Which occupied and virtual blocks of T1 and T2 matter: 6 electrons in 5 orbitals of allylamine with its C2–H7 bond stretched to 2.30 Å

Allylamine (C₃H₇N, SMILES C=CCN, with its heavy atoms numbered from the left), with its C2–H7 bond stretched from 1.08 to 2.30 Å. Bond lengths in Å: C2–C3 1.50. We keep 6 electrons in 5 localized RHF/6-31G* orbitals, and freeze the other 26. Filled in the mean field: 1 = σ(C2–C3), 2 = σ(C2–H7), 3 = sp(N). Empty: 4 = σ*(C2–H7), 5 = σ*(C2–C3).

H = Σ h_pq E_pq + ½ Σ (pq|rs)(E_pq E_rs − δ_qr E_ps), where E_pq = a_p†a_q + b_p†b_q, and a and b annihilate up and down electrons. Our bounds are for this finite model, defined by these rounded integrals, with h_pq = h_qp, (pq|rs) = (qp|rs) = (rs|pq) and all others zero. Repulsion integrals under 6 were replaced by their mean field. All energies are in millihartree.
h11 = −2610, h22 = −1706, h33 = −2004, h44 = −1654, h55 = −1606, h12 = −29, h13 = 55, h14 = −12, h15 = −56, h23 = −2, h24 = −260, h25 = −82, h35 = −24, h45 = −86
(11|11) = 716, (11|22) = 309, (11|33) = 251, (11|44) = 392, (11|55) = 637, (22|22) = 429, (22|33) = 162, (22|44) = 432, (22|55) = 294, (33|33) = 708, (33|44) = 171, (33|55) = 271, (44|44) = 493, (44|55) = 372, (55|55) = 626
(12|12) = 19, (14|14) = 26, (15|15) = 148, (24|24) = 160, (25|25) = 16, (35|35) = 10, (45|45) = 25
(11|12) = −22, (11|13) = 10, (11|14) = −23, (11|15) = 26, (11|24) = 129, (11|25) = 43, (11|35) = 32, (11|45) = −23, (22|12) = 24, (22|14) = 21, (22|15) = 49, (22|24) = −23, (22|25) = −13, (22|35) = 11, (22|45) = 16, (33|13) = −6, (33|15) = −34, (33|24) = 23, (33|25) = 16, (33|35) = −49, (44|12) = 21, (44|13) = 10, (44|14) = 15, (44|15) = 85, (44|24) = 38, (44|25) = −9, (44|35) = 18, (55|12) = −22, (55|14) = −18, (55|15) = −10, (55|24) = 117, (55|25) = 42, (55|35) = 29, (55|45) = −24
(12|14) = 20, (12|15) = 23, (12|24) = 8, (12|45) = 14, (13|15) = 13, (14|25) = 8, (14|45) = 21, (15|24) = 43, (15|25) = −15, (15|45) = −10, (24|25) = 20, (24|35) = 8, (24|45) = −23, (25|45) = 8

We want the energy E of the lowest singlet to within 0.04, using only some blocks of the three-index conditions. A block takes each factor from one class of the mean field's orbitals: occupied (o), {1,2,3}; virtual (v), {4,5}. The variational 2-RDM (two-electron reduced density matrix) lower bound, or bootstrap, is a semidefinite program. Its unknowns are the one- and two-body moments (expectation values), and it minimizes ⟨H⟩ under conditions that the true state meets. The moments that it finds, the minimizer, need not be those of any state. They can be taken real, and averaged over spin rotations. We start with the sum rules ⟨N⟩ = 6, ⟨E_pq N⟩ = 6⟨E_pq⟩ and ⟨S²⟩ = 0, and with ⟨O†O⟩ ≥ 0 for every O that removes two electrons (the P condition), adds two (Q) or moves one (G). At each step we try further conditions, shortlist them, and from that list keep the cheapest that meets the target, or else the cheapest that gains at least nine tenths as much as the best. A new block can be a matrix of its own, or share one with other blocks, which adds the entries between them. If it joins the last matrix that we kept, we count only the rise in cost.

For orbital 1, say, α1 = a1†a1, β1 = b1†b1, α1′ = 1 − α1, n1 = E11, m1 = 2 − n1, and z1 and d1 project on zero and double occupation. A configuration lists the number of electrons in each orbital. The upper bound comes from a trial state, here the lowest singlet eigenvector, at −8004.087. Its main configurations, with their weights rounded down, are 22200 89.6%, 20220 8.5%, 20211 0.58%, 02202 0.51%, 21210 0.31%, 11211 0.15%. Numbers are computed in floating point unless they are called proved. Proved bounds are rounded outwards. Unproved energies and gains can be off by 1 in their last digit, as we round them so that they add up. Working uses the printed numbers, an expectation value given without working uses the unrounded moments, and a 0 may be a small number rounded.

Step 1. P, Q and G give −8005.252, which leaves a gap of 1.165. We show a few of the moments, rounded, in units of 10⁻⁴. We mostly pick ones that differ a lot from the trial state's, or that a test below depends on.
moment | meaning | trial state | minimizer
z1 | σ(C2–C3) empty | 60 | 68
m1m2 | holes in σ(C2–C3) times holes in σ(C2–H7) | 46 | 91
m1n4 | holes in σ(C2–C3) times electrons in σ*(C2–H7) | 50 | 99
m2n4 | holes in σ(C2–H7) times electrons in σ*(C2–H7) | 3631 | 3665
E41² | a pair from σ(C2–C3) to σ*(C2–H7) | −197 | −453
E21E54 | electrons from σ(C2–C3) to σ(C2–H7) and from σ*(C2–H7) to σ*(C2–C3) | −218 | −351
E41E52 | electrons from σ(C2–C3) to σ*(C2–H7) and from σ(C2–H7) to σ*(C2–C3) | 12 | −233
Against the trial state, the minimizer changes the terms of H that move no electrons by +1.25. Among the others, it saves most on moving two electrons from σ(C2–C3) and σ(C2–H7) to σ*(C2–H7) and σ*(C2–C3) (−1.16), then a pair from σ(C2–C3) to σ*(C2–H7) (−0.67), then a pair from σ(C2–C3) to σ*(C2–C3) (−0.57).

To find the numbered tests, we scan thousands of simple three-index inequalities at the minimizer, and pick a few that it breaks, favouring short ones with a large estimated gain.

Erdahl's T2 condition is ⟨O†O + OO†⟩ ≥ 0 for any sum O of products of a creator followed by two annihilators. The three-body terms cancel.
(1) This tests the amplitude for moving two electrons from σ(C2–C3) and σ*(C2–H7) to σ(C2–H7) and σ*(C2–C3) with the T2 operators u = b1†a1a5, v = b4†a1a5 and w = b2†a1a4, writing (u,v) for ⟨u†v + vu†⟩.
(u,u) = ⟨α1β1′α5 + α1′β1α5′⟩ = ⟨α1′ − α1′β1′ − α1′α5 + β1′α5⟩ = 77 − 68 − 74 + 67 = 2
(v,v) = ⟨α1β4′α5 + α1′β4α5′⟩ = ⟨α5 + α1′β4 − α1′α5 − β4α5⟩ = 105 + 27 − 74 − 56 = 2
(w,w) = ⟨α1β2′α4 + α1′β2α4′⟩ = ⟨α1′ − α1′β2′ − α1′α4 + β2′α4⟩ = 77 − 26 − 22 + 906 = 935
(u,v) = ⟨b4†b1α1′ − b4†b1α5⟩ = 3 − 1 = 2
(u,w) = ⟨−a5†b2†b1a4⟩ = 72
(v,w) = ⟨−a4†b4†b2a5⟩ = 8
For O = 15u − 3v − w, (O,O) = 225(2) + 9(2) + 935 − 90(2) − 30(72) + 6(8) = −889, which is impossible. The trial state gives 794.

T1 is like T2, but for products of three annihilators.
(2) This tests the amplitude for moving two electrons from σ(C2–C3) and σ*(C2–H7) to σ(C2–H7) and σ*(C2–C3) with the T1 operators u = b1a2a4, v = a1b2a5 and w = a2b2a5.
(u,u) = ⟨β1α2α4 + β1′α2′α4′⟩ = ⟨α4 + β1′α2′ − β1′α4 − α2′α4⟩ = 930 + 26 − 27 − 927 = 2
(v,v) = ⟨α1β2α5 + α1′β2′α5′⟩ = ⟨α5 + α1′β2′ − α1′α5 − β2′α5⟩ = 105 + 26 − 74 − 55 = 2
(w,w) = ⟨α2β2α5 + α2′β2′α5′⟩ = ⟨α5 + α2′β2′ − α2′α5 − β2′α5⟩ = 105 + 934 − 50 − 55 = 934
(u,v) = 0
(u,w) = ⟨−a5†b2†b1a4⟩ = 72
(v,w) = ⟨−a2†a1β2′ + a2†a1α5⟩ = −(−36) + (−11) = 25
For O = 14u + 5v − w, (O,O) = 196(2) + 25(2) + 934 + 140(0) − 28(72) − 10(25) = −890, which is impossible. The trial state gives 625.

A condition's cost is its number of Lagrange multipliers: one for an equation or inequality, and r(r + 1)/2 for each spin block with r rows, which makes 1000 for P, Q and G. Its least eigenvalue is that of its matrix at the current minimizer, in the moments' units, with a row for each distinct product of operators. Its gain is the rise in the bound when we add it and solve again.
condition | cost | least eigenvalue | gain
T1 on ooo | 37 | 8985 | 0.000
T1 on oov | 192 | −13 | 0.474
T1 on ovv | 84 | −7.6 | 0.164
T1 on vvv | 3 | 8989 | 0.000
T2 on o†oo | 423 | 0.27 | 0.000
T2 on o†ov | 837 | −14 | 0.491
T2 on o†vv | 84 | 8983 | 0.000
T2 on v†oo | 192 | 8976 | 0.000
T2 on v†ov | 378 | −9.0 | 0.172
T2 on v†vv | 39 | 2.8 | 0.000
We keep T1 on oov, and the gap falls to 0.691.

Step 2. The unit is now 10⁻⁵.
moment | meaning | trial state | minimizer
d4 | σ*(C2–H7) doubly occupied | 8677 | 8812
m1m2 | holes in σ(C2–C3) times holes in σ(C2–H7) | 455 | 992
m1n4 | holes in σ(C2–C3) times electrons in σ*(C2–H7) | 497 | 1052
E41E52 | electrons from σ(C2–C3) to σ*(C2–H7) and from σ(C2–H7) to σ*(C2–C3) | 120 | −1156
E42E54 | electrons from σ(C2–H7) to σ*(C2–H7) and from σ*(C2–H7) to σ*(C2–C3) | −371 | −328

(3) This tests the amplitude for moving two electrons from σ(C2–H7) to σ*(C2–H7) and σ*(C2–C3) with the T2 operators u = b4†a2a4, v = b4†a4a5 and w = b2†a4a5.
(u,u) = ⟨α2α4β4′ + α2′α4′β4⟩ = ⟨α4 − α2′α4 + α2′β4 − α4β4⟩ = 304
(v,v) = ⟨α4β4′α5 + α4′β4α5′⟩ = ⟨β4 − α4β4 + α4α5 − β4α5⟩ = 163
(w,w) = ⟨β2′α4α5 + β2α4′α5′⟩ = ⟨1 − β2′ − α4 − α5 + β2′α4 + β2′α5 + α4α5⟩ = 89922
(u,v) = ⟨−a5†a2α4 + a5†a2β4⟩ = −169
(u,w) = ⟨a5†b4†b2a2⟩ = −5139
(v,w) = ⟨b4†b2 − b4†b2α4 − b4†b2α5⟩ = 3756
For O = 10u − 10v + w, (O,O) = 100(304) + 100(163) + 89922 − 200(−169) + 20(−5139) − 20(3756) = −7478, which is impossible. The trial state gives 1877.

(4) This tests the amplitude for moving two electrons from σ(C2–H7) to σ*(C2–H7) and σ*(C2–C3) with the T1 operators u = a1b4a5, v = a1a2b2 and w = a2a5b5.
(u,u) = ⟨α1β4α5 + α1′β4′α5′⟩ = ⟨α1′ − α1′β4 − α1′α5 + β4α5⟩ = 304
(v,v) = ⟨α1α2β2 + α1′α2′β2′⟩ = ⟨1 − α1′ − α2′ − β2′ + α1′α2′ + α1′β2′ + α2′β2′⟩ = 89921
(w,w) = ⟨α2α5β5 + α2′α5′β5′⟩ = ⟨α2′ − α2′α5 − α2′β5 + α5β5⟩ = 9150
(u,v) = ⟨−a5†b4†b2a2⟩ = 5139
(u,w) = ⟨−a2†b5†b4a1⟩ = 559
(v,w) = ⟨−a5†b5†b2a1⟩ = −881
For O = 18u − v − w, (O,O) = 324(304) + 89921 + 9150 − 36(5139) − 36(559) + 2(−881) = −9323, which is impossible. The trial state gives 7071.

From here on we list a block on its own only if its least eigenvalue is negative, and among the six lowest for single blocks. We try only a few shared matrices: up to five that add a block to the last matrix that we kept and, from step 3, up to two that pair new blocks of the other type, T1 or T2. Where there are more to choose from, we compare their least eigenvalues, and favour low ones. We solve with 12 conditions, and list 6.
condition | cost | least eigenvalue | gain
T1 on ovv | 84 | −33 | 0.016
T2 on o†ov | 837 | −4.8 | 0.018
T2 on v†ov | 378 | −32 | 0.019
T1 on oov and ooo in one matrix | 187 | −77 | 0.080
T1 on oov and ovv in one matrix | 318 | −123 | 0.324
T1 on oov and vvv in one matrix | 39 | −92 | 0.125
The last addition has cut the gain of T1 on ovv from 0.164 to 0.016. We keep T1 on oov and ovv in one matrix, and the gap falls to 0.367.

Step 3.
moment | meaning | trial state | minimizer
m1m2 | holes in σ(C2–C3) times holes in σ(C2–H7) | 455 | 629
m1n4 | holes in σ(C2–C3) times electrons in σ*(C2–H7) | 497 | 654
m2n4 | holes in σ(C2–H7) times electrons in σ*(C2–H7) | 36306 | 36498
E42² | a pair from σ(C2–H7) to σ*(C2–H7) | −55854 | −56048
E41E52 | electrons from σ(C2–C3) to σ*(C2–H7) and from σ(C2–H7) to σ*(C2–C3) | 120 | −802

(5) This tests the amplitude for moving two electrons from σ(C2–H7) to σ*(C2–H7) and σ*(C2–C3) with the T1 operators u = a1a2b4, v = a1b4a5 and w = a1a2b2.
(u,u) = ⟨α1α2β4 + α1′α2′β4′⟩ = ⟨β4 + α1′α2′ − α1′β4 − α2′β4⟩ = 192
(v,v) = ⟨α1β4α5 + α1′β4′α5′⟩ = ⟨α1′ − α1′β4 − α1′α5 + β4α5⟩ = 330
(w,w) = ⟨α1α2β2 + α1′α2′β2′⟩ = ⟨1 − α1′ − α2′ − β2′ + α1′α2′ + α1′β2′ + α2′β2′⟩ = 89776
(u,v) = ⟨a5†a2α1′ − a5†a2β4⟩ = 177
(u,w) = ⟨b4†b2 − b4†b2α1′ − b4†b2α2′⟩ = 3855
(v,w) = ⟨−a5†b4†b2a2⟩ = 5077
For O = 11u + 9v − w, (O,O) = 121(192) + 81(330) + 89776 + 198(177) − 22(3855) − 18(5077) = −1412, which is impossible. The trial state gives 2725.

We solve with 12 conditions, and list 5.
condition | cost | least eigenvalue | gain
T2 on o†ov | 837 | −1.4 | 0.001
T1 on oov, ovv and ooo in one matrix | 286 | −80 | 0.266
T1 on oov, ovv and vvv in one matrix | 63 | −82 | 0.231
T2 on o†ov and v†oo in one matrix | 1785 | −58 | 0.132
T2 on o†vv and v†ov in one matrix | 786 | −45 | 0.089
We keep T1 on oov, ovv and ooo in one matrix, and the gap falls to 0.101.

Step 4.
moment | meaning | trial state | minimizer
m3 | holes in sp(N) | 20 | 34
m1m2 | holes in σ(C2–C3) times holes in σ(C2–H7) | 455 | 386
m1n4 | holes in σ(C2–C3) times electrons in σ*(C2–H7) | 497 | 437
E51 | an electron from σ(C2–C3) to σ*(C2–C3) | −1894 | −1898
E51E42 | electrons from σ(C2–C3) to σ*(C2–C3) and from σ(C2–H7) to σ*(C2–H7) | −6533 | −6651
Against the trial state, the minimizer changes the terms of H that move no electrons by +0.151. Among the others, it saves most on moving two electrons from σ(C2–C3) and σ(C2–H7) to σ*(C2–H7) and σ*(C2–C3) (−0.092), then an electron from σ(C2–C3) to σ*(C2–C3) (−0.088), then a pair from σ(C2–H7) to σ*(C2–H7) (−0.074).

We solve with 10 conditions, and list 3.
condition | cost | least eigenvalue | gain
T1 on oov, ovv, ooo and vvv in one matrix | 79 | −12 | 0.025
T2 on o†ov and v†oo in one matrix | 1785 | −3.8 | 0.005
T2 on o†ov and v†ov in one matrix | 2295 | −1.3 | 0.005
We keep T1 on oov, ovv, ooo and vvv in one matrix, and the gap falls to 0.076.

In one more step we solve with 8 conditions, but the one that we would keep narrows the gap by only 2%. We stop without it.

T2′ extends T2 by letting each of its two squares add its own single annihilators, on any of the same orbitals, to O.
These four additions cost 875, and fall short of the target. For comparison, P, Q and G would leave 0.076 with all of T1 at a cost of 875, or 0.000 with all of T2′ at a cost of 10455.

For the conditions that we kept, the Lagrange multipliers write H as a constant plus terms with nonnegative expectation values (a sum-of-squares certificate, too long to print). Rounding them and the trial state, checking in exact arithmetic and rounding the result outwards proves −8004.164 ≤ E ≤ −8004.087.
Evaluating the certificate in the trial state shows where the remaining gap is, rounded so as to add up: 0.015 in Q, 0.031 in G and 0.030 in T1 on oov, ovv, ooo and vvv in one matrix. The other condition has under 0.001.